Relaxation of a shock in a biased exclusion process with up to 4 particles a site

A particle hops from a site with a to a neighbour with b at rate u(a)v(b) times 9/10 to the right and 1/10 to the left, where u(1…4) = 1, 2, 2, 2 and v(0…3) = 3, 2, 2, 2. Detailed balance makes minus the generator similar to a symmetric H = Σhᵢ on the infinite chain. Bound Δ, the infimum of its positive spectrum over finite changes to the empty chain, the full chain and the kink that is empty on the left and full on the right.

All bounds are rounded outwards (lower ones down, upper ones up). The percentage width comes from the printed bounds, as does the percentage after “at least”, which is rounded down.

By occupations, minus the generator has these nonzero blocks on one bond:
01 10: [[3,−3], [−27,27]]/10, eigenvalues 0, 3
02 11 20: [[3,−3,0], [−9,10,−1], [0,−27,27]]/5, characteristic polynomial x(25x² − 200x + 327), eigenvalues 0, (20 − √73)/5, (20 + √73)/5
03 12 21 30: [[3,−3,0,0], [−9,11,−2,0], [0,−18,19,−1], [0,0,−27,27]]/5, eigenvalues 0, 2, 4, 6
04 13 22 31 40: [[3,−3,0,0,0], [−9,11,−2,0,0], [0,−18,20,−2,0], [0,0,−18,19,−1], [0,0,0,−27,27]]/5, eigenvalues 0, 1.88, 3.03, 4.97, 6.12
14 23 32 41: [[2,−2,0,0], [−18,20,−2,0], [0,−18,20,−2], [0,0,−18,18]]/5, characteristic polynomial x(x − 4)(25x² − 200x + 328), eigenvalues 0, (20 − 6√2)/5, 4, (20 + 6√2)/5
24 33 42: [[2,−2,0], [−18,20,−2], [0,−18,18]]/5, eigenvalues 0, 14/5, 26/5
34 43: [[2,−2], [−18,18]]/5, eigenvalues 0, 4
The largest eigenvalue of any block is at most 31/5. The slowest blocks on two bonds are
001 010 100: [[3,−3,0], [−27,30,−3], [0,−27,27]]/10, eigenvalues 0, 21/10, 39/10
002 011 020 101 110 200: [[6,−6,0,0,0,0], [−18,23,−2,−3,0,0], [0,−54,60,0,−6,0], [0,−27,0,30,−3,0], [0,0,−18,−27,47,−2], [0,0,0,0,−54,54]]/10, eigenvalues 0, 1.79, 3.32, 4.09, 5.77, …
3 particles: eigenvalues 0, 1.53, 3.03, 3.53, 4.51, …
4 particles: eigenvalues 0, 1.45, 2.72, 3.11, 3.89, …
5 particles: eigenvalues 0, 2.00, 2.78, 3.40, 3.76, …
6 particles: eigenvalues 0, 2.22, 2.53, 3.30, 3.58, …
7 particles: eigenvalues 0, 1.94, 2.83, 3.33, 3.66, …
8 particles: eigenvalues 0, 1.67, 2.73, 3.04, 3.56, …
9 particles: characteristic polynomial x(25x² − 170x + 244)(25x² − 230x + 484)(25x² − 300x + 764)(25x³ − 500x² + 3020x − 5248), eigenvalues 0, (17 − 3√5)/5, 3.02, (23 − 3√5)/5, (30 − 2√34)/5, …

Upper bounds. A lone particle or hole has the band w(1 − (3/5)cos k), with w = 3 or 4, so Δ ≤ 6/5. A kink's sector has exactly one zero mode, so by min–max the second level of any truncation is at least Δ. The configurations …0044…, …001344…, …0010344…, …002244…, …0014344… give [[6,−6,0,0,0], [−18,29,−3,−4,−4], [0,−27,40,0,0], [0,−36,0,50,0], [0,−36,0,0,47]]/10, whose lowest level is about 0.0666 and whose second is at most 2.13. A droplet, a few particles in the empty chain or holes in the full one, has no zero mode, so its first level counts. It is taken up to translation, at k = 0. Keeping more and more configurations:
sector of | configurations kept | Δ ≤ | seconds, including any abandoned larger truncations
…0044… | 5, 23, 226 | 2.13, 1.38, 1.156 | 0.8
…00144… | 7, 29, 272 | 2.67, 1.71, 1.34 | 0.6
…00244… | 8, 32, 290 | 2.25, 1.64, 1.33 | 0.6
…00344… | 7, 29, 272 | 2.24, 1.50, 1.25 | 0.6
…00200… | 3, 5, 9, 15, 31 | 2.71, 2.43, 2.35, 2.34, 2.34 | 0.04
…00300… | 6, 15, 45, 120, 496 | 3.93, 3.48, 3.36, 3.35, 3.35 | 0.9
…00400… | 7, 22, 95, 372 | 4.64, 4.28, 4.13, 4.12 | 1
…004100… | 12, 45, 238 | 5.03, 4.63, 4.58 | 0.9
…44244… | 3, 5, 9, 15, 31 | 2.66, 2.58, 2.57, 2.57, 2.57 | 0.04
…44144… | 6, 15, 45, 120, 496 | 3.03, 2.98, 2.98, 2.98, 2.98 | 0.9
…44044… | 7, 22, 95, 372 | 4.12, 3.81, 3.77, 3.77 | 1
…440344… | 12, 45, 238 | 4.32, 4.10, 4.08 | 1

Lower bounds. Let εₘ be the least nonzero level of m consecutive terms with open ends. Terms more than 1 apart commute, so their products are ≥ 0, and ‖h‖ ≤ 31/5. Squaring the block and adding its translates, as Knabe did, then gives Δ ≥ (mεₘ − 31/5)/(m − 1), which no length below makes positive. Gosset and Mozgunov's weights j(m + 1 − j) on the terms give (25/21)(ε₄ − 31/25) at m = 4. More flexibly, a semidefinite program makes Σᵢⱼhᵢhⱼ/(m − |i − j|) − γΣhᵢ/m + Y⊗1 − 1⊗Y ≥ 0 on the block, where Y acts on the excited states of m − 1 terms, within each class of strings that they connect. Over all translates Y cancels and only distant products are missing, so H² ≥ γH and Δ ≥ γ.
m | largest matrix | εₘ ≥ | particles in it | Gosset–Mozgunov | unknowns in Y | γ | seconds
2 | 19 | 1.447 | 4 | none | 30 | 1.120 | 0.1
3 | 85 | 1.311 | 4 | none | 813 | 1.139 | 1
4 | 381 | 1.241 | 8 | 1/840 | – | not run | 0.6

What mattered at m = 3. Each version of that inequality is limited by a worst block state (uncertified), whose products at distance 0, 1, … add up to about the best γ, in units of its energy. With Y = 0 it has 14, 41, 45% of its energy on successive terms, whereas Y forces equal shares.
version | % of its energy in the leading parts of h, by particles n on the bond | products by distance | γ
Y = 0 | n = 1: 43, n = 4: 40, n = 2: 11, n = 3: 6 | 2.430, −1.643, 0.0001 | 0.786
no products beyond distance 1 | n = 1: 44, n = 4: 39, n = 2: 6, n = 7: 6, the rest: 5 | 2.560, −1.434 | 1.125
full | n = 1: 47, n = 4: 37, n = 2: 6, n = 7: 5, the rest: 5 | 2.572, −1.438, 0.005 | 1.139

So 1.139 ≤ Δ ≤ 1.156, a width of 1.5% of the upper bound. The sector of …0044… therefore has a level at least 3.6% below the lone particle's and hole's bands.